Temple's bound for H₅⁴⁺ as a bow tie

Nucleus 1 (charge 1) is at (0,0,0); nuclei 2,3 (charge 1) are at height z = 3.6, 1.5 from the z axis, at azimuths 0° and 180°; nuclei 4,5 (charge 1) are at height z = −3.6, 1.5 from the z axis, at azimuths 0° and 180°. They are held fixed. An electron in ℝ³, at distances r₁, …, r₅ from them, has H = −½Δ − 1/r₁ − … − 1/r₅ in atomic units. We enclose its ground energy E from a trial function's mean ⟨H⟩ and variance σ².

Bounds are rounded outwards (lower ones down, upper ones up), and gaps come from the printed numbers. Each basis's ⟨H⟩ and Eckart's numerator are rounded up, and ρ and Eckart's denominator down.

The point group D₂h makes the sites within {2–5} equivalent. The distances, which the sums use unrounded, are
site | to 1 | to 2 | to 3 | to 4 | to 5 | others' charge/distance, summed | ⟨H⟩ in its 1s orbital
1 | 0 | 3.9 | 3.9 | 3.9 | 3.9 | 1.03 | −1.52
2 | 3.9 | 0 | 3 | 7.2 | 7.8 | 0.857 | −1.35

The ground state has no node, so the group leaves it unchanged, and all trial functions below are invariant too. If ρ is at most the next level of that symmetry, then ⟨(H−E)(H−ρ)⟩ ≥ 0, so E ≥ ⟨H⟩ − σ²/(ρ − ⟨H⟩) once ⟨H⟩ < ρ. Birman–Schwinger with N Sturmian shells on each of the 5 sites and a bounded tail certifies these floors under the first three such levels:
N | lowest | second | third | time
2 | −2.74 | −2.73 | −1.80 | 10 ms
4 | −1.78 | −1.68 | −1.12 | 10 ms
6 | −1.62 | −1.48 | −0.912 | 20 ms
8 | −1.59 | −1.42 | −0.871 | 40 ms
12 | −1.57 | −1.39 | −0.859 | 0.2 s
18 | −1.565 | −1.378 | −0.8559 | 3.7 s
So take ρ = −1.38.

As a first trial function u, add up
2e^(−0.08r₁²) + 10e^(−0.4r₁²) + 8e^(−2.5r₁²);
3e^(−0.4rᵢ²) + 2e^(−2.5rᵢ²) for i = 2–5.
With T = −½Δ and V = T − H, normalized u has ⟨T⟩ = 0.410, ⟨V⟩ = 1.952, ‖Tu‖² = 0.704, 2⟨Tu,Vu⟩ = 2.707 and ⟨V²⟩ = 4.615. So ⟨H⟩ is in [−1.542, −1.541] and σ² = ‖Hu‖² − ⟨H⟩² ≈ 0.704 − 2.707 + 4.615 − 2.377, from unrounded integrals, is at most 0.236, which gives E ≥ −1.542 − 0.236/0.161 ≥ −3.01.

Now give each site Gaussians with exponents 0.02×2.5ʲ, j = 0–31 for s, 1–10 for p, 1–6 for d and 2–4 for f, and keep their combinations of that symmetry; the interval integrals take 3.0 s. Temple uses the Ritz vector, and Lehmann's bound is Temple's maximized over the basis, which grows in j or in angular momentum, whichever gives the smaller σ². The split is the percentage of σ² within 0.12 of a site, from 0.12 to 1.2, and beyond 1.2 (uncertified).
basis | size | ⟨H⟩ | σ² ≤ | split | Temple | Lehmann | its gap/(−E)
s, j≤3 | 8 | −1.504 | 0.250 | 35/53/12 | −3.53 | −3.28 | 114%
s, j≤6 | 14 | −1.551 | 0.195 | 81/15/4 | −2.70 | −2.45 | 58%
s, j≤10 | 22 | −1.553 | 0.0492 | 76/7/17 | −1.84 | −1.81 | 16%
s, j≤15 | 32 | −1.5534 | 0.0155 | 27/20/53 | −1.643 | −1.620 | 4.3%
sp, j≤15 | 52 | −1.5616 | 0.00740 | 52/11/37 | −1.603 | −1.598 | 2.3%
spd, j≤15 | 82 | −1.5632 | 0.00386 | 97/1/2 | −1.585 | −1.584 | 1.3%
spd, j≤20 | 92 | −1.56324 | 0.000492 | 81/5/14 | −1.5660 | −1.5657 | 0.16%
spd, j≤25 | 102 | −1.563245 | 0.000141 | 35/17/48 | −1.56402 | −1.56384 | 0.038%
spdf, j≤25 | 114 | −1.563260 | 7.16×10⁻⁵ | 58/11/31 | −1.56366 | −1.56359 | 0.021%
spdf, j≤31 | 126 | −1.563260 | 3.60×10⁻⁵ | 17/21/62 | −1.56346 | −1.56340 | 0.0090%
In the last row Temple's bound is 3.60×10⁻⁵/0.183 ≈ 0.00020 under ⟨H⟩, and beats the Sturmian floor −1.565.

Raising the top exponent from 18626 to 1.8×10⁶ divides σ² by 7.8 and lifts Temple's bound by 0.019, while the unrounded ⟨H⟩ moves by 7×10⁻⁹. A missing cusp costs variance in proportion to (charge × ψ)² at the site. The best ψ has |ψ| = 0.46 at {1} and |ψ| = 0.14 at {2–5}, which, counting every site, predicts shares of 73% and 27%; within 0.12 of the sites, the row spd, j≤15 has 73% and 27%.

Leaving out some of the 126 functions moves the two unrounded bounds as follows:
left out | ⟨H⟩ rises by | Lehmann falls by
j>10 | 7.2×10⁻⁶ | 0.18
exponents up to 0.05 | 1.8×10⁻⁶ | 2.0×10⁻⁵
p | 0.00090 | 0.0052
d | 0.0013 | 0.012
f | 1.5×10⁻⁵ | 0.00024
those on {1} | 0.058 | 0.013
those on {2–5} | 0.022 | 0.012

The second level's floor from N = 4, −1.68, is under E itself and can't serve as ρ. With ρ = −1.48 from N = 6, Temple's last gap would be 0.00043 in place of 0.00020. Ignoring symmetry, ρ couldn't exceed the first excited level, about −1.458 (uncertified), which would widen the gap at least 1.7-fold. Lehmann's method with two levels under ρ = −0.856 gives E ≥ −1.56330. Its floor for the second level of this symmetry, with the second Ritz value, puts that level in [−1.374249, −1.374222], which is [0.189011, 0.189078] above E. By Eckart's inequality, at most (⟨H⟩ − E)/(ρ − E) ≤ 4.0×10⁻⁵/0.183 ≤ 0.00022 of the last Ritz vector's squared norm lies outside the true state. Altogether −1.5633 ≤ E ≤ −1.56326.